Rydberg blockade on a 20-site patch of the triangular lattice, at detuning Δ = 2

20 atoms sit on a triangular grid of spacing 1 (dots are empty):
   1   2   3
 .   4   5   .
   6   7   8
 9  10  11  12
  13  14  15
 .  16  17   .
  18  19  20
A radius of 1.3 blockades 41 pairs. No such pair may be doubly excited. In units of half the Rabi frequency, H = −Σ σˣᵢ − Δk on the allowed configurations, where k counts excited atoms and Δ = 2. Bound the lowest energy E₀.

Bounds, including those on Hψ/ψ, ⟨k⟩ and the cliques' levels, are rounded outwards (lower ones down, upper ones up). Widths come from the printed bounds.

Keeping the blockade only inside the cliques {1}, {2,3,5}, {4,6,7}, {8,11,12}, {9,10,13}, {14,15,17}, {16,18,19}, {20} enlarges the space, which can only lower the energy. Each clique is then a superatom whose drive grows as √size, with lowest level −(2 + √(4 + 4×3))/2 = −3 and −(2 + √(4 + 4×1))/2 > −2.415, so E₀ ≥ −6×3 − 2×2.415 = −22.83.

Off-diagonal elements are ≤ 0, so E₀ ≥ min Hψ/ψ for any ψ > 0 (Barta). The N(k) configurations with k excitations leave at most F(k) atoms free to be excited. Take ψ = 1.15ᵏ. Then Hψ/ψ (last column) is lowest for an excited set that leaves the most free:
k | N | such a set | its free atoms | F | −k/1.15 − 2k − 1.15F ≥
0 | 1 | {} | {1…20} | 20 | −23
1 | 20 | {1} | {3,5…20} | 17 | −22.42
2 | 149 | {1,3} | {6…20} | 15 | −22.99
3 | 526 | {1,3,18} | {6…15,17,20} | 12 | −22.41
4 | 933 | {1,3,18,20} | {6…15} | 10 | −22.98
5 | 820 | {1,3,6,13,18} | {8,11,12,15,17,20} | 6 | −21.25
6 | 336 | {1,3,6,13,18,20} | {8,11,12,15} | 4 | −21.82
7 | 54 | {1,3,6,8,13,15,18} | {20} | 1 | −21.24
8 | 2 | {1,3,6,8,13,15,18,20} | {} | 0 | −22.96
So this ψ gives E₀ ≥ −23.00. From above, ψ = 2.2ᵏ weights the rows by N×4.84ᵏ, mostly k = 4 (4.6%), k = 5 (19.7%), k = 6 (39.1%), k = 7 (30.4%) and k = 8 (5.5%). The unrounded weights give ⟨k⟩ ≥ 6.105, so E₀ ≤ −(2 + 2/2.2)⟨k⟩ ≤ −17.76.

Now let ψ be any function of k. Barta gives E₀ ≥ −21.75 if every ratio r(k) = ψ(k+1)/ψ(k) has F(k)r(k) ≤ 21.75 − 2k − k/r(k−1). Rounding each down:
  r(0) = 21.75/20 → 1.087
  r(1) = (21.75 − 2 − 1/1.087)/17 → 1.107
  r(2) = (21.75 − 4 − 2/1.107)/15 → 1.062
  r(3) = (21.75 − 6 − 3/1.062)/12 → 1.077
  r(4) = (21.75 − 8 − 4/1.077)/10 → 1.003
  r(5) = (21.75 − 10 − 5/1.003)/6 → 1.127
  r(6) = (21.75 − 12 − 6/1.127)/4 → 1.106
  r(7) = (21.75 − 14 − 7/1.106)/1 → 1.42
and finally 21.75 − 16 − 8/1.42 ≈ 0.12 ≥ 0. This is a tridiagonal eigenproblem with squared off-diagonals (k+1)F(k) = 20, 34, 45, 48, 50, 36, 28, 8. Rayleigh's upper bound replaces F(k) by its mean (k+1)N(k+1)/N(k), giving 20, 2²×149/20 ≈ 29.8, 3²×526/149 ≈ 31.8, 4²×933/526 ≈ 28.4, 5²×820/933 ≈ 22.0, 6²×336/820 ≈ 14.8, 7²×54/336 ≈ 7.88, 8²×2/54 ≈ 2.37.

Or each excited atom brings its own factor:
atoms | neighbours | factor | true occupation ≈
1, 3, 18, 20 | 1: {2,4} | 1.77 | 0.83
9, 12 | 9: {6,10,13} | 1.24 | 0.27
2, 19 | 2: {1,3,4,5} | 0.32 | 0.003
6, 8, 13, 15 | 6: {4,7,9,10} | 1.24 | 0.54
4, 5, 16, 17 | 4: {1,2,5,6,7} | 0.64 | 0.01
7, 14 | 7: {4,5,6,8,10,11} | 1.24 | 0.26
10, 11 | 10: {6,7,9,11,13,14} | 0.63 | 0.005
Of the 2841 configurations, none is worse than the first of these three:
  {1,3,7,9,12,14,18,20} excited, none free: −16 − 4/1.77 − 4/1.24 ≥ −21.486
  {1,3,6,8,13,15,18,20} excited, none free: −16 − 4/1.77 − 4/1.24 ≥ −21.486
  {1,3,7,9,12,14,19} excited, none free: −14 − 2/1.77 − 4/1.24 − 1/0.32 ≥ −21.481
So E₀ ≥ −21.486, against −23.00 with one factor.

Barta's and Rayleigh's bounds, each optimized separately, with parameters counted after symmetry and widths relative to the 3.4552 that driving provably gains below −16:
  ψ(k), from the two tridiagonal eigenvalues (8 parameters): [−21.7413, −17.9571], 110%
  a factor per excited atom (7 parameters): [−21.4743, −19.4216], 59%
  × a function of k (14 parameters, 0.1 s): [−20.5639, −19.4244], 33%
  × a factor per free atom (20 parameters, 0.3 s): [−19.7161, −19.4344], 8.2%
  × pair factors at distance 2 in the blockade graph (34 parameters, 0.8 s): [−19.6079, −19.4360], 5.0%
  eigenvector (all 2841 configurations): [−19.4553, −19.4552]

Eigenvectors also give E₀ ≥ −17.8554 at Δ = 1.75 and −21.1326 at 2.25. By concavity in Δ, the ground state's ⟨k⟩ lies between 4(19.4552 − 17.8554) = 6.3992 and 4(21.1326 − 19.4552) = 6.7096.